Bounds from closed walks for the mass-imbalanced Hubbard model on the lonsdaleite lattice at n = 1

Spin-½ electrons move on an infinite three-dimensional lattice with sites A, B, C and D in each cell. Each cell's bonds, with the far end's cell offset in brackets, are of two types:
  α: A–B, C–D
  β: B–C, C–B(1,0,0), C–B(0,1,0), D–A(0,0,1), D–A(1,0,1), D–A(0,1,1)
Each site has four bonds.

  H = Σ_bonds [−t↑ T↑_ij − t↓ T↓_ij] + Σ_sites U d_i,

with T↑_ij = c†_i↑ c_j↑ + h.c., T↓_ij = c†_i↓ c_j↓ + h.c., n_i = n_i↑ + n_i↓ and d_i = n_i↑ n_i↓. Here t↑ = 1, t↓ = 0.4 and U = 4. There is n = 1 electron per site, with any magnetization, and e is the ground-state energy per site. What do closed walks prove about e and ⟨d⟩?

Bounds are rounded outwards (lower ones down, upper ones up). Gaps come from the printed bounds, as does the percentage after “at least”, which is rounded down.

The Langer–Mattis bound. The lattice is bipartite, with A and C on one side and B and D on the other, so averaging over particle–hole conjugation makes every ⟨n_iσ⟩ = ½. Then b_iσ = (2n_i,−σ − 1)c_iσ has {b, b†} = 1 and ⟨{c, b†}⟩ = 0, so c and b obey Pauli's principle as two orbitals would. Since d = (c†b + b†c)/4 + n_σ/2, H is quadratic in them apart from U/4 per site, and a level ε of the spin-up hopping matrix gives the block [[ε, 5/7], [5/7, 0]] for spin up and 0.4 times that for spin down, with U shared in the ratio of the hoppings. Filling the negative levels gives
  e ≥ 1 − avg √(0.49ε² + 1),
where avg is the mean over that matrix's spectrum. The Fermi sea of the mean hopping in a staggered magnetic field ±Δ has ⟨d_i⟩ = ¼ − m_i², m_i being its staggered shift of ⟨n_i↑⟩. With |U|m² ≥ 2Δm − Δ²/|U|,
  e ≤ 1 + Δ²/4 − avg √(0.49ε² + Δ²).

At wave vector k the levels solve ε⁴ − (8 + 4 cos k₁ + 4 cos k₂ + 4 cos(k₁ − k₂))ε² + 16 + 16 cos k₁ + 16 cos k₂ − 6 cos k₃ + 2 cos 2k₁ + 4 cos(k₁ + k₂) − 2 cos(k₁ + k₃) − 2 cos(k₁ − k₃) + 16 cos(k₁ − k₂) + 2 cos 2k₂ − 2 cos(k₂ + k₃) − 2 cos(k₂ − k₃) + 4 cos(2k₁ − k₂) − 2 cos(k₁ − k₂ + k₃) − 2 cos(k₁ − k₂ − k₃) + 4 cos(k₁ − 2k₂) + 2 cos(2k₁ − 2k₂) = 0. Let w count the walks of j steps to each site. Then Σw², averaged over the start, is M_2j = avg ε^2j.
  From A (and likewise B, C and D), by j:
    1: 1 on D(−1,0,−1), D(0,−1,−1), D(0,0,−1), B. Σw² = 4.
    2: 4 on A; 1 on C(−1,0,−1), A(−1,0,0), C(−1,0,0), A(−1,1,0), C(0,−1,−1), A(0,−1,0), C(0,−1,0), C(0,0,−1), C, A(0,1,0), A(1,−1,0), A(1,0,0). Σw² = 28.
    3: 7 on 4 sites; 3 on B(0,0,−1); 2 on 9 sites; 1 on 15 sites. Σw² = 256.
    4: 28 on A; 12 on 12 sites; 4 on 6 sites; 3 on A(0,0,−1), A(0,0,1); 2 on 18 sites; 1 on 18 sites. Σw² = 2716.
    5: 64 on 4 sites; 39 on B(0,0,−1); 30 on 9 sites; 19 on 6 sites; 17 on 9 sites; 6 on 9 sites; 5 on 3 sites; 4 on 6 sites; 3 on 19 sites; 2 on 12 sites; 1 on 18 sites. Σw² = 31504.
    6: 256 on A; 141 on 12 sites; 72 on 6 sites; 54 on A(0,0,−1), A(0,0,1); 42 on 18 sites; 27 on 12 sites; 24 on 6 sites; 9 on 12 sites; 6 on 18 sites; 5 on 6 sites; 3 on 36 sites; 2 on 6 sites; 1 on 18 sites. Σw² = 387136.
So M_2 = 4, M_4 = 28, M_6 = 256, M_8 = 2716, M_10 = 31504 and M_12 = 387136.

In x = ε², the square root has negative even derivatives and positive odd ones. So Gauss's quadrature overestimates its mean, and Radau's, with an extra node at x = 0, underestimates it.
  One Gauss node, at M_2: e ≥ 1 − √(0.49 × 4 + 1) ≥ −0.7205.
  One Radau node, at M_4/M_2 = 7 with weight M_2²/M_4 = 4/7, and Δ = 1.6: 1 + 0.64 − (3/7) × 1.6 − (4/7)√(0.49 × 7 + 2.56) gives e ≤ −0.4442.
More nodes are zeros of the orthogonal polynomials P_(j+1) = εP_j − a_j P_(j−1), with a_j = 4, 3, 5, 3.4, 371/85, 23635/6307. Each sum is of weight × square root, and its bound is certified from unrounded values.
  Gauss, to M_6: x² − 12x + 20 = 0 at 2.00000 and 10.00000; 0.75000 × 1.40712 + 0.25000 × 2.42899 ≈ 1.66259, so e ≥ −0.6626.
  Radau, to M_8, Δ = 1.6: 5x² − 77x + 219 = 0 at 3.76427 and 11.63573; 0.23288 × 1.60000 + 0.62581 × 2.09869 + 0.14131 × 2.87428 ≈ 2.09215, so e ≤ −0.4521.
  Gauss, to M_10: 17x³ − 336x² + 1635x − 1484 = 0 at 1.17411, 5.82348 and 12.76711; 0.51923 × 1.25512 + 0.39571 × 1.96303 + 0.08506 × 2.69367 ≈ 1.65761, so e ≥ −0.6577.
  Radau, to M_12, Δ = 1.6: 371x³ − 8723x² + 57092x − 93281 = 0 at 2.46478, 7.56767 and 13.47969; 0.15203 × 1.60000 + 0.53929 × 1.94107 + 0.25206 × 2.50363 + 0.05662 × 3.02738 ≈ 2.09252, so e ≤ −0.4525.
Walks of 16 steps give −0.6570 ≤ e ≤ −0.4525, and of 24 steps give −0.6569 ≤ e ≤ −0.4525, and of 32 steps give −0.6568 ≤ e ≤ −0.4525, in <0.1 s. By Radau's rule the lower formula is at most −0.6567.

Anderson's bound instead spreads one cell of H − μN over equivalent terms of an operator h on the sites A000 B000 C000 D000 B010 B100, numbered from 1, and takes its lowest level over all particle numbers. Sites are named by position, so B100 is site B of cell (1,0,0). The best weights, at μ = 2, round to
  h = −0.04 T↓_12 − 0.76 T↓_34 − 0.87 T↓_23 − 1.53(T↓_35 + T↓_36)/2 − 0.03 T↑_12 − 1.97 T↑_34 − 2.07 T↑_23 − 3.93(T↑_35 + T↑_36)/2 − 0.02 d_1 + 0.7 d_2 + 15.2 d_3 + 0.04 d_4 + 0.08(d_5 + d_6)/2 + 0.01 n_1 − 0.35 n_2 − 7.6 n_3 − 0.02 n_4 − 0.04(n_5 + n_6)/2.
With 0, 1, 2, … electrons the lowest levels are about 0.00, −9.32, −10.66, −10.846, −10.861, −10.876, −10.876, −10.876, −10.861, −10.846, −10.66, −9.32, 0.00. The proved minimum gives e ≥ [−10.8765 + 2 × 4]/4 ≥ −0.7192. A separate certificate, not shown, has less rounded coefficients, and its own minimum over all particle numbers gives −0.7191.
Below, U varies, and the best bounds' gap is relative to |upper bound|. Where it is lower, the upper bound is from a state with the down spins frozen on one sublattice.
U | Langer–Mattis | cluster | upper bound | gap
1 | −1.0440 | −1.1722 | −1.0056 | 3.8%
2 | −0.8808 | −0.9867 | −0.7621 | 16%
4 | −0.6568 | −0.7191 | −0.4525 | 45%
8 | −0.4190 | −0.4121 | −0.2395 | 72%
16 | −0.2335 | −0.1949 | −0.1218 | 60%
The cluster is better at U = 8 and 16. At large U the two formulas tend to −3.92/|U| and −1.96/|U|.

At U = 4, a Hartree–Fock state (local spins up to 0.40, hardly any net spin, densities that differ by up to 0.17 on equivalent sites) improves the upper bound to −0.4812, so at least 14% of the gap between the two 32-step bounds lies on the upper side. Thus −0.6568 ≤ e ≤ −0.4812. The lower bound comes from walks of 32 steps, by a separate certificate that is not shown. Since e is concave in U with slope ⟨d⟩, the chord to U = 16 gives ⟨d⟩ ≥ (−0.1949 + 0.4812)/12 ≥ 0.023, and that to U = 1 gives ⟨d⟩ ≤ (−0.4812 + 1.0440)/3 ≤ 0.188. Uncertified, the lower formula's slope is 0.088, and the best trial state has 0.091.